Two-dimensional H in a harmonic wire: finding a lower bound with a short, complete proof

An electron moves in the xz plane at distance r from a charge 1 fixed at the origin, and at distance ρ from the z axis. A harmonic trap centred on the origin has frequency 0 along z and 3 across. E is the ground-state energy. In atomic units
  H = −∇²/2 + V, with V = 9ρ²/2 − 1/r.
A large variational calculation gives a computed E, which guides the searches but is not used in the proofs. The task is to prove a lower bound without a basis set, and to find an upper bound.

The configurations are 0 ≤ ρ ≤ r. The lowest state is unique and has no nodes, so it is a function of r and ρ². With Δ = ∇², off the axis,
  |∇r|² = 1, |∇ρ|² = 1, ∇r·∇ρ = ρ/r, Δr = 1/r, Δρ = 0.

The local energy of φ = exp(−S) is
  W = Hφ/φ = V + ΔS/2 − |∇S|²/2.
For any state ψ of this form, integration by parts gives ⟨ψ|H − W|ψ⟩ = ∫|∇ψ − ψ∇φ/φ|²/2 ≥ 0, so E ≥ inf W (Barta's inequality). Here S must be finite inside the region. It may have cusps, but no kink across a line, which would add a delta function to W. To be checked by hand, the proof must be short, so allow at most 25 terms in the numerator of W minus a constant, as one fraction in r and ρ. Limits are for ε → 0⁺. Proved bounds are rounded outwards, the window comes from the printed bounds, and its percentage is rounded up.

A beam search adds simple terms to S one at a time, within that limit, with constants sized from the variational calculation. At each step it keeps up to three forms of S, judged by their gap to the computed E and the length of the numerator, and in all it tries about 130. The steps below retrace the winning form, and show in hindsight that all but the last fall short of the final bound. Each new term is compared with others that are picked afterwards, from those that do clearly worse, or from the best few of those that are too long for the search.

Start with S = αr, for which
  W = (α − 2)/(2r) − α²/2 + 9ρ²/2.
A search over simple configurations finds one that bounds inf W from above.
  At r = 0.2, ρ = 0 (along the axis), W is W₁ = −α²/2 + 5α/2 − 5.
So inf W ≤ W₁ = −15/8 − (2α − 5)²/8. Whatever the coefficients, that is at most −1.87.

Some candidates for a term βf, with all the coefficients optimized (computed):
  f | terms in the numerator | best β | inf W
  ρ⁶/r⁵ | 8 | no gain (meaning under about 1% of what is left to gain)
  ρ²/(0.2 + ρ²) | 11 | 0.038 | −1.87
  ln(0.2 + ρ²) | 7 | 0.049 | −1.83
  ρ² | 4 | 0.36 | −1.75
  ρ⁴/(0.2 + r²) | 27 | no gain
Another candidate within the limit, rρ²/(0.2 + r), does better at this step. But the winning form has f = ρ², for which Δf = 2, so that S = αr + βρ² and
  W = (α − 2)/(2r) + β − α²/2 − 2αβρ²/r + (9 − 4β²)ρ²/2.
A search over simple configurations finds one that bounds inf W from above.
  At r = 0.2, ρ = 0.2 (perpendicular to the axis), W is W₁ = −α²/2 − 2αβ/5 − 2β²/25 + 5α/2 + β − 241/50.
So inf W ≤ W₁ = −339/200 − (10α + 4β − 25)²/200. Whatever the coefficients, that is at most −1.69.

Some candidates for a term γf, with all the coefficients optimized (computed):
  f | terms in the numerator | best γ | inf W
  r² | 6 | no gain
  ln(0.2 + ρ²) | 8 | −0.092 | −1.610
  r/(0.2 + ρ²) | 17 | no gain
  ρ⁴/(0.5 + r²) | 33 | 0.42 | −1.629
  ρ²/(1 + r) | 15 | −0.84 | −1.538
  ρ⁴/(1 + r)⁴ | 40 | 3.0 | −1.662
  ρ²/(1 + r)² | 20 | −0.55 | −1.559
The winning form has f = ρ²/(1 + r), for which Δf = 2/(1 + r) − 5ρ²/(r(1 + r)²) + 2ρ²/(1 + r)³, so that S = αr + βρ² + γρ²/(1 + r) and
  W = (α − 2)/(2r) + β + 9ρ²/2 + γ/(1 + r) − 5γρ²/(2r(1 + r)²) + γρ²/(1 + r)³ − (α − γρ²/(1 + r)²)²/2 − (2βρ + 2γρ/(1 + r))²/2 − ρ(2βρ + 2γρ/(1 + r))(α − γρ²/(1 + r)²)/r.
A search over simple configurations finds a few that bound inf W from above.
  At r = 0.2, ρ = 0.2 (perpendicular to the axis), W is W₁ = −α²/2 − 2αβ/5 − 11αγ/36 − 2β²/25 − 11βγ/90 − 121γ²/2592 + 5α/2 + β + 55γ/108 − 241/50.
  At r = 0.6, ρ = 0.6 (perpendicular to the axis), W is W₂ = −α²/2 − 6αβ/5 − 39αγ/64 − 18β²/25 − 117βγ/160 − 1521γ²/8192 + 5α/6 + β + 65γ/512 − 7/150.
  At r = 0.2, ρ = 0 (along the axis), W is W₃ = −α²/2 + 5α/2 + β + 5γ/6 − 5.
So inf W ≤ 17W₁/50 + W₂/5 + 23W₃/50 = −α²/2 − 47αβ/125 − 3251αγ/14400 − 107β²/625 − 6761βγ/36000 − 879301γ²/16588800 + 13α/6 + β + 40219γ/69120 − 29611/7500, which is concave. Whatever the coefficients, that is at most −1.514.

Some candidates for a term δf, with all the coefficients optimized (computed):
  f | terms in the numerator | best δ | inf W
  ρ²/(1 + r)² | 21 | 0.43 | −1.525
  ln(1 + r) | 15 | −0.25 | −1.489
  ρ⁴/(1 + r)⁴ | 41 | −0.79 | −1.519
  ρ²/(r(1 + r)) | 20 | 0.0074 | −1.528
  r² | 17 | no gain
  ρ⁴/(0.5 + r)³ | 54 | −0.15 | −1.518
The winning form has f = ln(1 + r), for which Δf = 1/(r(1 + r)) − 1/(1 + r)², so that S = αr + βρ² + γρ²/(1 + r) + δ ln(1 + r).
The optimum has α ≈ 2.25, β ≈ 1.10, γ ≈ −0.829 and δ ≈ −0.249. To leave room to round the coefficients, aim for E ≥ −1.49. No short proof of that is found, so settle for E ≥ −1.5.

Round the coefficients to fractions one at a time, optimizing the rest again. Repeat with larger denominators, and keep the shortest proof found. With S = 9r/4 + 11ρ²/10 − 5ρ²/(6(1 + r)) − ln(1 + r)/4,
  ∂S/∂r = 9/4 − 1/(4(1 + r)) + 5ρ²/(6(1 + r)²) = (24 + 51r + 27r² + 10ρ²)/(12(1 + r)²)
  ∂S/∂ρ = 11ρ/5 − 5ρ/(3(1 + r)) = ρ(8 + 33r)/(15(1 + r))
  ΔS = 9/(4r) + 11/5 − 1/(4r(1 + r)) − 5/(3(1 + r)) + 1/(4(1 + r)²) + 25ρ²/(6r(1 + r)²) − 5ρ²/(3(1 + r)³)
Multiply W + 1.5 by D = 7200r(1 + r)⁴, which is positive, one part at a time:
  D(V + 1.5) = −7200 − 18000r + 36000r³ + 32400rρ² + 36000r⁴ + 129600r²ρ² + 10800r⁵ + 194400r³ρ² + 129600r⁴ρ² + 32400r⁵ρ²
  DΔS/2 = 7200 + 32520r + 61380r² + 15000ρ² + 61920r³ + 24000rρ² + 33780r⁴ + 9000r²ρ² + 7920r⁵
  D|∇S|²/2 = 25r(24 + 51r + 27r² + 10ρ²)² + 40ρ²(1 + r)(24 + 51r + 27r² + 10ρ²)(8 + 33r) + 16rρ²(1 + r)²(8 + 33r)²
    = 14400r + 61200r² + 7680ρ² + 97425r³ + 68704rρ² + 68850r⁴ + 159956r²ρ² + 3200ρ⁴ + 18225r⁵ + 160444r³ρ² + 18900rρ⁴ + 78936r⁴ρ² + 13200r²ρ⁴ + 17424r⁵ρ²
  N = D(W + 1.5) = 120r + 180r² + 7320ρ² + 495r³ − 12304rρ² + 930r⁴ − 21356r²ρ² − 3200ρ⁴ + 495r⁵ + 33956r³ρ² − 18900rρ⁴ + 50664r⁴ρ² − 13200r²ρ⁴ + 14976r⁵ρ²
W is lowest near r = 0.51, ρ = 0.51, so try simple squares, including some that are small there, along with factors that can't be negative in any configuration, and choose among them by linear programming:
  N = 400ρ²(3 − 11r²)² + 2ρ²(1 − 2r)²(1900 + 1600r + 1367rρ²) + 2(40 + 152r + 278r² + 1600ρ² + 239r³ + 10817rρ² + 1132r²ρ² + 5468r³ρ²)(r² − ρ²) + 120r + 100r² + 191r³ + 374r⁴ + 17r⁵ + 4040r⁵ρ²
In the final forms, every term is a product of squares and of factors that are nonnegative in the allowed ranges, so W ≥ −1.5 everywhere, and E ≥ −1.5.

For an upper bound, try ψ = P exp(−S), with S = αr and P a polynomial. With the parameters optimized (computed), a constant polynomial gives −1.3365. Add up to three more terms, one at a time, for as long as each closes at least 5% of the gap to the computed E and leaves the working short.
For the first of them, eight candidates are tried. The best, and a few of those that do clearly worse, would give:
  r² − ρ²: −1.3510
  ρ⁴: −1.3641
  rρ²: −1.3927
  ρ²: −1.4253
  r²: −1.3885
Keep ρ².
The other seven are tried for the next term, and are listed in the same way:
  r²: −1.4260
  r: −1.4483
  ρ⁴: −1.4439
  r² − ρ²: −1.4260
Keep r.
The other six are tried for the next term, and are listed in the same way:
  rρ²: −1.4483
  ρ⁴: −1.4495
  r⁴: −1.4483
  r²: −1.4483
  r² − ρ²: −1.4483
Keep ρ⁴.

Take S = 8r/3 and P = 15 − 14ρ² + 11r + ρ⁴. By the variational principle E ≤ ⟨WP² + |∇P|²/2⟩/⟨P²⟩, where ⟨X⟩ is the mean of X with weight exp(−2S). Here
  W = V + ΔS/2 − |∇S|²/2 = 1/(3r) − 32/9 + 9ρ²/2
  P² = 225 + 330r + 121r² − 420ρ² − 308rρ² + 226ρ⁴ + 22rρ⁴ − 28ρ⁶ + ρ⁸
  |∇P|²/2 = 121/2 − 308ρ²/r + 392ρ² + 44ρ⁴/r − 112ρ⁴ + 8ρ⁶
Averaged over directions, ρ² → r²/2, ρ⁴ → 3r⁴/8, ρ⁶ → 5r⁶/16, ρ⁸ → 35r⁸/128 and ρ¹⁰ → 63r¹⁰/256. The radial integral has the weight r, with r from 0 to ∞. Every integrand is then a polynomial times an exponential, and ∫rⁿ exp(−kr) = n!/kⁿ⁺¹.
With the exact means, ⟨P²⟩ ≈ 317.795 and ⟨WP² + |∇P|²/2⟩ ≈ −460.619, which proves E ≤ −1.4494.

Together, −1.5 ≤ E ≤ −1.4494, a window of 0.0506. The continuum starts at 1.5, so the state is bound, and the window is at most 1.8% of its binding energy.